A renormalized lower bound for a spin-½ chain with XYY, YYX, XZ, ZX and Z terms

Each site n ∈ ℤ has a spin ½, with Pauli matrices Xₙ, Yₙ, Zₙ, and

H = Σₙ [XₙYₙ₊₁Yₙ₊₂ + YₙYₙ₊₁Xₙ₊₂ − 0.5 (XₙZₙ₊₁ + ZₙXₙ₊₁) + Zₙ].

Bound the ground-state energy per site, e, by consistent marginals that a matrix-product tensor compresses.

Bounds are rounded outwards (lower ones down, upper ones up). Gaps come from the printed numbers.

Take the matrix-product state with A(↑) = [[−3, −4], [4, −3]] and A(↓) = [[8, −1], [1, −2]]. On the entries 11, 12, 22 of a symmetric M, its transfer map M → ΣAMAᵀ is [[73, 8, 17], [−4, −24, 14], [17, −28, 13]], with leading eigenvalue 77.48. Contracting with the left and right fixed points [[0.791, 0.002], [0.002, 0.209]] and [[0.791, −0.002], [−0.002, 0.209]] (shown rounded) gives ⟨XₙYₙ₊₁Yₙ₊₂⟩ = −0.35485, ⟨YₙYₙ₊₁Xₙ₊₂⟩ = −0.35485, ⟨XₙZₙ₊₁⟩ = 0.56566, ⟨ZₙXₙ₊₁⟩ = 0.56566 and ⟨Zₙ⟩ = −0.56566, so e ≤ −1.8410. Bond dimension χ = 32 gives e ≤ −1.86852. The best product state found has −1.31435, which puts the correlation energy at about 0.55417. Gaps to −1.86852, in brackets below, are fractions of that.

Minimizing the energy over density matrices of a window whose left and right marginals agree gives e ≥ −2.434 on 3 sites (102%), −1.928 on 4 (11%), −1.8775 on 5 (1.6%), −1.8765 on 6 (1.4%) and −1.86936 on 7 (0.15%), the last in 3 s.

Beyond six sites, keep only ω = (1⊗W⊗1)ρ(1⊗W⊗1)ᵀ, of side 4χ², where W sends the inner spins to the product of their matrices: ↑↑ → [[−7, 24], [−24, −7]], ↑↓ → [[−28, 11], [29, 2]], ↓↑ → [[−28, −29], [−11, 2]], ↓↓ → [[63, −6], [6, 3]], and so on. If R and L multiply in one more spin's matrix on the right and on the left, the next length's ω′ ⪰ 0 has tr_right ω′ = (1⊗R)ω(1⊗R)ᵀ and tr_left ω′ = (L⊗1)ω(L⊗1)ᵀ. The true state meets all these conditions whatever the tensor, so each entry below is a lower bound on e. A column ends when it stalls, closes the gap or grows costly.

sites | side of ρ | the tensor above | a χ = 3 tensor with energy −1.8655 | a χ = 4 tensor with energy −1.86805
8 | 256 | −1.8703 (0.32%), 0.2 s | −1.86916 (0.12%), 1 s | −1.86909 (0.10%), 4 s
12 | 4096 | −1.8701 (0.29%), 0.5 s | −1.86901 (0.088%), 2 s | −1.86867 (0.027%), 14 s
16 | 65536 | −1.8701 (0.29%), 0.7 s | −1.86901 (0.088%), 4 s | −1.86867 (0.027%), 29 s

Compression leaves a gap of 0.00015 at best in this table, 5.6 times smaller than the 0.00084 of seven full sites. A random χ = 2 tensor gives −1.8735 (0.90%) on 12 sites. Altogether −1.86867 ≤ e ≤ −1.86852. The lower bound comes from the table's entry for 16 sites and χ = 4, and the upper from the state with χ = 32, by separate certificates that are not printed.

uncertified mean | optimum on 16 sites, χ = 4 | a trial state of large χ
XₙYₙ₊₁Yₙ₊₂ | −0.3816 | −0.3813
YₙYₙ₊₁Xₙ₊₂ | −0.3816 | −0.3813
XₙZₙ₊₁ | 0.5571 | 0.5574
ZₙXₙ₊₁ | 0.5571 | 0.5574
Zₙ | −0.5482 | −0.5484